Jaynes–Cummings–Hubbard model on the zincblende lattice at filling 2

Each site of the infinite zincblende lattice (the diamond net, with A and B sites alternating) holds any number of photons a, and one two-level atom with lowering operator σ, so that n = a†a + σ†σ counts excitations. An A site (1/2 of all) has 4 neighbours, and a B site has 4 neighbours.
H = −Σ_⟨ij⟩ K_ij + Σ u_i, with K_ij = a_i†a_j + h.c. and u = −60σ†σ − 60(a†σ + σ†a), to which B sites add 3n.
Bound e, the lowest energy per site at mean density ⟨n⟩ = 2.

Bounds and percentage ranges are rounded outwards (lower ends down, upper ends up), and the tail's coefficients down. Gaps and other percentages come from the printed numbers.

Anderson's bound writes H as a sum of overlapping cluster Hamiltonians h, each at least its lowest level. A chemical potential handles the density: replacing u by v = u + 22n shifts e by 44. Each h conserves N = Σ n, so small N can be diagonalized (levels at or near the minimum are rounded down, to certified floors). For the tail of large N, h is bounded by a sum of one-site floors, since ±K_ij ≤ n_i + n_j, and a tangent to the lower polariton, −30 − √(900 + 3600n), gives u ≥ −6615/68 − (240/17)n before the shift on B.
A bond, from A to B, has h = −K₁₂ + ¼v₁ + ¼v₂. For N = 0…7 the lowest levels are 0, −18.867, −36.829, −37.998, −38.4943, −38.446, −37.983, −37.195, and none is below −36.143 from there to N = 10. For whole n the floor is (33/34)n − 24.32 ≥ 0.96n − 24.32 on A and (117/68)n − 24.32 ≥ 0.96n − 24.32 on B, so h ≥ 0.96N − 48.64, which is at least −38.08 from N = 11 on. So e ≥ −44 + 2 × (−38.4943) ≥ −120.989.

For the star of bonds around an A site, let h be u + 22.6n at the centre, plus the mean of u + 22.6n − 4K over its 4 neighbours. For N = 0…12 the lowest levels are 0, −74.496, −92.452, −110.365, −128.236, −146.064, −148.476, −149.663, −150.343, −150.6499, −150.639, −150.342, −149.787, and none is below −149.004 from there to N = 23. For whole n the floor is (381/85)n − 6615/68 ≥ 1.84n − 6615/68 on the centre and (159/85)n − 24.32 ≥ 1.84n − 24.32 on each of 4 tips, so h ≥ 1.84N − 194.56, which is at least −150.4 from N = 24 on. The stars add up to H with u replaced by u + 22.6n, so e ≥ −45.2 + 1/2 × (−150.6499) ≥ −120.525.

Trial states bound e from above. The best Gutzwiller product of one-site states that was found has probabilities P(0), P(1), … ≈ <0.001, 0.182, 0.498, 0.261, 0.053, 0.006, <0.001, … with |⟨a⟩| = 1.15 and |⟨σ⟩| = 0.37 on A, and <0.001, 0.378, 0.465, 0.138, 0.018, 0.001, <0.001, … with |⟨a⟩| = 0.97 and |⟨σ⟩| = 0.34 on B. From its unrounded amplitudes, on-site energy −115.8219 and hopping −4.4287 give e ≤ −120.250. Products of clusters of 2 sites, holding 1/4 of the bonds, give −120.265. Those of 3 sites, holding 1/3 of the bonds, give −120.271.

In the table, a cluster's bonds first have equal weights within a class, each with its share of its ends. Then each u, n and bond gets its own weight. The chemical potential is optimized for every entry. Sectors up to the listed N are certified one by one, on symmetric states, which hold the lowest level by Perron–Frobenius. An asterisk means that the tail's floor is reached, so a higher N could do better. Gaps from the reweighted bounds to −120.271 are relative to T = 4.43, the size of the hopping energy in the cluster product.
clusters | sites | N ≤ | states in the largest sector | e ≥ (equal) | e ≥ (reweighted) | gap | seconds
bonds | 2 | 18 | 72 | −120.989 | −120.989 | 16% | 0.2
pairs of adjacent bonds | 3, 3 | 21 | 904 | −120.717 | −120.682 | 9.3% | 5
stars | 5, 5 | 28 | 42170 | −121.463* | −120.524* | 5.7% | 63

For the stars, leaving the weights of n, of u or of the bonds unoptimized gives −120.690, −120.616 or −120.534. With all weights free, also making equivalent sites agree on every P(n) up to n = 5 gives −120.499. Thus −120.499 ≤ e ≤ −120.271, and the Gutzwiller bound is too high by 0.47% to 5.7% of T.

With the hopping scaled by s, using reweighted pairs of adjacent bonds:
s | e ≥ | Gutzwiller e ≤
1/4 | −117.490 | −117.285
1/2 | −118.455 | −118.150
3/4 | −119.542 | −119.166
5/4 | −121.853 | −121.374
3/2 | −123.045 | −122.522
2 | −125.473 | −124.868
As e is concave in s, the true hopping energy at s = 1 is at least (−125.473 + 120.271)/1 = −5.202 and at most (−120.271 + 117.49)/0.75 = −3.708.